Quantum Max Cut on a 3-regular graph with 12 vertices and 18 edges, with weights

On 12 qubits, hᵢⱼ = (1 − SWAPᵢⱼ)/2 projects on a singlet. Bound the top eigenvalue λ of Σ w hᵢⱼ over the 18 edges:
w = 3 on 1–6, 3–4, 3–5, 7–9, 8–9, 11–12
w = 2 on 2–3, 4–5, 7–8, 9–10
w = 1 on 1–2, 1–10, 2–11, 4–12, 5–6, 6–7, 8–12, 10–11

Bounds are rounded outwards (lower ones down, upper ones up). Percentages come from the printed bounds, and the share of λ that the matching achieves is rounded down.

Any state's score bounds λ from below. A maximum cut, {1,2,4,5,7,8,10,12} | {3,6,9,11}, misses 1–2, 1–10, 4–5, 4–12, 7–8, 8–12, and scores 26/2 as a product state. Singlets on the matching 1–6, 2–3, 4–5, 7–8, 9–10, 11–12 leave 1/4 on the other edges, and score 14 + 20/4 = 19.

From above, a star of d edges has Σh ≤ (d+1)/2, so the positive parts of 2⟨h⟩ − 1 form a fractional matching. Its dual, yᵢ + yⱼ ≥ w with y = 3 on {1}, 2 on {3,9,12} and 1 on {4,5,7,8,11} (0 elsewhere), gives λ ≤ (34 + 14)/2 = 24.

Squares of Hermitian operators are nonnegative, and expand by h² = h and {hᵢⱼ, hᵢₖ} = (hᵢⱼ + hᵢₖ − hⱼₖ)/2. Images are under the 4 symmetries generated by (1 11)(4 5)(6 12)(7 8) and (1 11)(2 10)(3 9)(4 7)(5 8)(6 12).
  (3 − (h₁,₂ + h₁,₁₀) − 2h₁,₆)² = 9 − 3.5(h₁,₂ + h₁,₁₀) − 6h₁,₆ − (h₂,₆ + h₆,₁₀) − 0.5h₂,₁₀, weight 57, 2 images
  (5 − 2(h₁,₂ + h₂,₁₁) − 3h₂,₃)² = 25 − 11(h₁,₂ + h₂,₁₁) − 15h₂,₃ − 3(h₁,₃ + h₃,₁₁) − 2h₁,₁₁, weight 5, 2 images
  (9 − 6h₂,₃ − 4(h₃,₄ + h₃,₅))² = 81 − 48h₂,₃ − 36(h₃,₄ + h₃,₅) − 12(h₂,₄ + h₂,₅) − 8h₄,₅, weight 9, 2 images
  (8 − 6h₁,₆ − 3(h₅,₆ + h₆,₇))² = 64 − 42h₁,₆ − 25.5(h₅,₆ + h₆,₇) − 9(h₁,₅ + h₁,₇) − 4.5h₅,₇, weight 10, 2 images
  (3 − 2(h₃,₄ + h₃,₅ + h₄,₅))² = 9 − 6(h₃,₄ + h₃,₅ + h₄,₅), weight 73, 2 images
The weighted sum is ≥ 0, with constant 2×57×9 + 2×5×25 + 2×9×81 + 2×10×64 + 2×73×9 = 5328. Dropping non-edges, each coefficient of −h should reach 254w:
  1–2, 1–10, 2–11, 10–11: 57×3.5 + 5×11 = 254.5
  1–6, 11–12: 57×6 + 10×42 = 762
  2–3, 9–10: 5×15 + 9×48 = 507, short by 1 each
  3–4, 3–5, 7–9, 8–9: 9×36 + 73×6 = 762
  4–5, 7–8: 9×8 + 73×6 = 510
  4–12, 5–6, 6–7, 8–12: 10×25.5 = 255
Since h ≤ 1, λ ≤ (5328 + 2)/254 < 20.9843.

Diagonalization certifies 19.4125 ≤ λ ≤ 19.4126. Measured from the lower end, the stars are 24% off and these squares 8.1%. At level k of a hierarchy, a semidefinite program finds the best sum of squares of degree-k polynomials in Paulis or swaps:
  Pauli level 1 (23 moments): λ ≤ 25.6505, 32% off
  swap level 1 (428 moments, 0.1 s): λ ≤ 19.8772, 2.4% off
  Pauli level 2 (428 moments, 0.4 s): λ ≤ 19.5611, 0.77% off
  swap level 1 plus products of two edges (1688 moments, 4 s): λ ≤ 19.4138, 0.0067% off

Uncertified ⟨h⟩ at swap level 1 (in brackets, the top eigenstate), for one edge of each symmetry class: 0.49 (0.34) on 1–2, 0.83 (0.94) on 1–6, 0.81 (0.95) on 2–3, 0.45 (0.29) on 3–4, 0.59 (0.90) on 4–5, 0.50 (0.38) on 4–12.

Total spin 6 scores 0. For each lower total spin S, the top eigenvalue, and its bound from swap level 1 with ⟨hS²⟩ = S(S+1)⟨h⟩ imposed:
  S = 5, irrep [11,1], dimension 12 − 1 = 11: x/2 ≈ 5.592, where x⁴ − 26x³ + 228x² − 774x + 864 = 0; bound 5.761
  S = 4, irrep [10,2], dimension 66 − 12 = 54: 11.141; bound 11.314
  S = 3, irrep [9,3], dimension 220 − 66 = 154: 15.148; bound 15.993
  S = 2, irrep [8,4], dimension 495 − 220 = 275: 18.997; bound 19.180
  S = 1, irrep [7,5], dimension 792 − 495 = 297: 19.266; bound 19.799
  S = 0, irrep [6,6], dimension 924 − 792 = 132: 19.413; bound 19.835
Only S = 0 and 1 have bounds reaching λ.

By the printed squares alone, the matching achieves 19/20.9843 ≥ 90.5% of λ.